The one-dimensional soft-Coulomb model of H₅²⁺

Three electrons on a continuous line repel by w(r) = 1/√(r² + 2.25), in atomic units. Fixed nuclei of charges 1, 1, 1, 1 and 1 at x = −5, −2.5, 0, 2.5 and 5 attract each with v(x) = −1/√((x + 5)² + 2.25) − 1/√((x + 2.5)² + 2.25) − 1/√(x² + 2.25) − 1/√((x − 2.5)² + 2.25) − 1/√((x − 5)² + 2.25). E is the lowest doublet. Nuclear repulsion is not included.

Bounds, including those on v, orbital energies and Onsager's cost, are rounded outwards (lower ones down, upper ones up). Gaps and the percentage recovered come from the printed numbers.

Cutting the line at ±12 with Neumann conditions can only lower E, and v ≥ −0.454 outside. With one, two or three electrons out there, their repulsion dropped and the rest bounded as below, the energy is at least −2.925 − 0.454 = −3.379, −1.641 − 2 × 0.454 = −2.549 or −3 × 0.454 = −1.362. So a lower bound for |x| < 12 holds on the whole line, up to −3.379.

At the nuclei, v(0) = −1/√27.25 − 1/√8.5 − 2/3 − 1/√8.5 − 1/√27.25 = −1.736, v(2.5) = −1/√58.5 − 1/√27.25 − 1/√8.5 − 2/3 − 1/√8.5 = −1.675 and v(5) = −1/√102.25 − 1/√58.5 − 1/√27.25 − 1/√8.5 − 2/3 = −1.431. Inside the cuts, orbitals 1 to 5 have energies of at least −1.641, −1.491, −1.325, −1.145, −0.964. Dropping w gives E ≥ −2 × 1.641 − 1.491 = −4.773.

Onsager: w is positive definite, so the three electrons with countercharges 0.4, 0.7, 0.7, 0.7 and 0.4 at −5, −2.5, 0, 2.5 and 5 have energy ≥ 0, self-terms included. In place of their repulsion, v becomes −0.6/√((x + 5)² + 2.25) − 0.3/√((x + 2.5)² + 2.25) − 0.3/√(x² + 2.25) − 0.3/√((x − 2.5)² + 2.25) − 0.6/√((x − 5)² + 2.25), at a cost of ½(3 + 0.4² + 0.7² + 0.7² + 0.7² + 0.4²)w(0) + 1.54w(2.5) + 1.05w(5) + 0.56w(7.5) + 0.16w(10) ≤ 2.416. The new levels inside the cuts give E ≥ −2 × 0.618 − 0.562 − 2.416 = −4.214, recovering 61% of w's effect (about 0.913).

A preliminary trial state gives E ≤ −3.86. Bazley's inequality w ≥ P[P(w + c)⁻¹P]⁻¹P − c holds for any projection P and shift c > 0. If P keeps the orbital products with energy under the cutoff −3.86 + 3c, all others stay at or above −3.86, and a finite matrix gives the bound. Projected singly, the pairs in the orbitals (1,1,2), even or odd under exchange, would trade means for harmonic means:
pair | number | ⟨w⟩ | 1/⟨1/(w + 0.02)⟩ − 0.02
(1,1) even | 1 | 0.436 | 0.374
(1,2) odd | 1.5 | 0.353 − 0.091 ≈ 0.262 | 0.231
(1,2) even | 0.5 | 0.353 + 0.091 ≈ 0.444 | 0.385
First order is about −4.773 + 0.436 + 1.5 × 0.262 + 0.5 × 0.444 ≈ −3.722. The cutoff −3.8 keeps 28 doublets and gives −3.863. The best trial state's main configurations in the first eight orbitals have these uncertified weights.
orbitals | energy | in that matrix's lowest state | in the best trial state
(1,1,2) | −2 × 1.641 − 1.491 = −4.773 | 0.6711 | 0.6540
(1,2,3) | −1.641 − 1.491 − 1.325 = −4.457 | 0.2113 | 0.2162
(1,1,4) | −2 × 1.641 − 1.145 = −4.427 | 0.0869 | 0.0897
(1,3,4) | −1.641 − 1.325 − 1.145 = −4.111 | 0.0157 | 0.0173
(2,3,3) | −1.491 − 2 × 1.325 = −4.141 | 0.0064 | 0.0067
(1,2,5) | −1.641 − 1.491 − 0.964 = −4.096 | 0.0056 | 0.0064
(2,2,4) | −2 × 1.491 − 1.145 = −4.127 | 0.0027 | 0.0026
all others | – | 0.0003 | 0.0071

Rayleigh–Ritz with walls at ±12 gives upper bounds, and gaps are relative to w's effect, 0.913.
c | cutoff | Neumann states | lower | upper | gap | time
0.02 | −3.8 | 28 | −3.8630 | −3.8545 | 0.93% | 0.11 s
0.2 | −3.26 | 93 | −3.86076 | −3.86005 | 0.078% | 0.14 s
0.5 | −2.36 | 319 | −3.86038 | −3.86024 | 0.015% | 0.26 s
1 | −0.86 | 1013 | −3.860294 | −3.860271 | 0.0025% | 1.5 s
So −3.860294 ≤ E ≤ −3.860271. The trial state has ⟨Σw⟩ ≈ 0.783 and largest natural occupations 1.860, 0.998, 0.129, 0.010, with 0.410, 0.735, 0.710, 0.735 and 0.410 electrons nearest to x = −5, −2.5, 0, 2.5 and 5.

Moving the five nuclei gives:
spacings | nuclear repulsion | that plus E
1.5, 1.5, 1.5, 1.5 | 4w(1.5) + 3w(3) + 2w(4.5) + w(6) = 3.3634 | [−1.36175, −1.36168]
2, 2, 2, 2 | 4w(2) + 3w(4) + 2w(6) + w(8) = 2.7485 | [−1.49797, −1.49786]
2.5, 2.5, 2.5, 2.5 | 4w(2.5) + 3w(5) + 2w(7.5) + w(10) = 2.3070663 | [−1.553228, −1.553204]
3, 3, 3, 3 | 4w(3) + 3w(6) + 2w(9) + w(12) = 1.9795 | [−1.56869, −1.56860]
4, 4, 4, 4 | 4w(4) + 3w(8) + 2w(12) + w(16) = 1.5325 | [−1.54773, −1.54765]
So along this path the total has a local minimum between (2.5, 2.5, 2.5, 2.5) and (4, 4, 4, 4).